30 + 3 unequal charges on the sphere S³ with the inverse-cube repulsion 1/r³

33 classical particles lie on the unit sphere in ℝ⁴: 30 of kind A with charge q = 1 and 3 of kind B with charge q = 3. A pair at chord distance r has the energy qq′ times 1/r³. Enclose the lowest total energy E₀.

Bounds are rounded outwards (lower ones down, upper ones up). Unless stated otherwise, gaps come from the printed bounds.

With t = x·y = 1 − r²/2, two unit charges have f(t) = 1/(2 − 2t)^(3/2). The zonal polynomials of S³ are P₁ = t, P₂ = (4t² − 1)/3, P₃ = 2t³ − t, P₄ = (16t⁴ − 12t² + 1)/5, … By the addition theorem, Σ_ij z_i z_j P_k(t_ij) ≥ 0 for any weights z.

First take z = q. Then any h = Σ c_k P_k ≤ f with c₁, c₂, … ≥ 0 gives E₀ ≥ [1521c₀ − 57h(1)]/2, as Σq = 39 and Σq² = 57. That is the Delsarte–Yudin problem for M = 507/19 ≈ 26.684 equal particles. If their low multipoles vanished, a particle's partners would have Σ t^j = M⟨t^j⟩ − 1, with the uniform average ⟨t^j⟩, that is −1, 5.6711, −1, 2.3355, −1, 1.0847, … The best h of degree m touches f at the nodes t of their Gauss or Radau rule, with weights w, and proves 28.5 Σ w f. The table uses the unrounded t and w.
m | t (w) | f(t) | lower bound
1 | −0.039 (25.68) | 0.3339 | 244
2 | −1 (4.93), 0.189 (20.76) | 0.1250, 0.4843 | 304
3 | −0.538 (12.01), 0.400 (13.67) | 0.1853, 0.7609 | 359.8
4 | −1 (1.58), −0.353 (13.08), 0.472 (11.02) | 0.1250, 0.2247, 0.9221 | 378.9
5 | −0.782 (4.51), −0.199 (11.64), 0.508 (9.53) | 0.1486, 0.2694, 1.023 | 386.4

A single h touches f at the same t for all pairs, whatever their charges. Instead give pairs of the kinds a and b their own h_ab = c_ab + Σ G_k[a, b] P_k ≤ f. If the matrices G_k are positive semidefinite, each multipole term T_k = ½ Σ_ij q_i q_j G_k[a_i, a_j] P_k(t_ij) is nonnegative, and E is a constant plus Σ_pairs qq′(f − h_ab) + Σ T_k. A certificate of degree 4, checked in interval arithmetic, is
h_AA = 0.6662 + 1.296 P₁ + 1.305 P₂ + 0.952 P₃ + 0.4 P₄
h_AB = 0.6219 + 1.077 P₁ + 0.965 P₂ + 0.578 P₃ + 0.188 P₄
h_BB = 0.5698 + 0.896 P₁ + 0.714 P₂ + 0.352 P₃ + 0.089 P₄
The G_k pass an exact positivity test, with determinants 0.0013, 0.00055, 0.0010, 0.00026. The constant is qq′c_ab for each pair, less ½q² Σ_k G_k[a, a] for each particle:
E₀ ≥ 435 × 0.6662 + 270 × 0.6219 + 27 × 0.5698 − 15 × 3.953 − 13.5 × 2.051 = 386.1111.

Semidefinite programs give the best certificates. The middle columns are the dual optimum's nearest shell with at least 0.05 partners, as t (partners), and are uncertified.
degree | A around A | A around B | B around B | lower bound | seconds
1 | −0.016 (29) | −0.067 (30) | −0.121 (2) | 244 | 0.08
2 | 0.223 (22.89) | 0.146 (26.18) | 0.06 (0.94) | 305.2 | 0.09
4 | 0.535 (11.57) | 0.388 (15.01) | 0.213 (0.71) | 386.4 | 0.1
5 | 0.593 (9.04) | 0.41 (14.16) | 0.197 (0.77) | 399.34 | 0.2
7 | 0.597 (8.53) | 0.449 (13.27) | −0.448 (2) | 401.78 | 0.3
12 | 0.601 (8.31) | 0.446 (13.42) | −0.455 (2) | 402.18 | 0.6
20 | 0.601 (8.3) | 0.447 (13.4) | −0.456 (2) | 402.18 | 1.2

The best of 800 numerical descents has its nearest pairs in these ranges (up to four in a row).
pairs | t (partners) | energy of all such pairs
A around A | 0.68 to 0.3 (8.8), 0.24 (0.27), 0.14 to −0.91 (19.93) | 261.166
A around B | 0.48 to 0.42 (11.33), 0.34 to 0.32 (2.67), −0.1 (1.33), −0.17 to −0.19 (4) | 138.463
B around B | −0.45 (0.67), −0.52 (1.33) | 5.202
So 402.18 ≤ E₀ ≤ 404.84. Relative to the upper bound, the gap is 4.6% with a single h of degree 5, and with matrices 40% at degree 1, 25% at 2, 4.6% at 4, 1.4% at 5, 0.76% at 7, 0.66% at 12 and 0.66% at 20.

From unrounded values, the last gap comes from f − h on AA pairs (57%), T₉ (11%), f − h on AB pairs (7%), T₁₀ (7%) and other terms, each no larger (18% in all). In the degree-20 certificate, the top eigenvectors of G₁, G₂, …, times the charges, weight a B 2.34, 1.99, 1.6, 1.07, 0.51, −0.77 times as much as an A, against the charge ratio 3.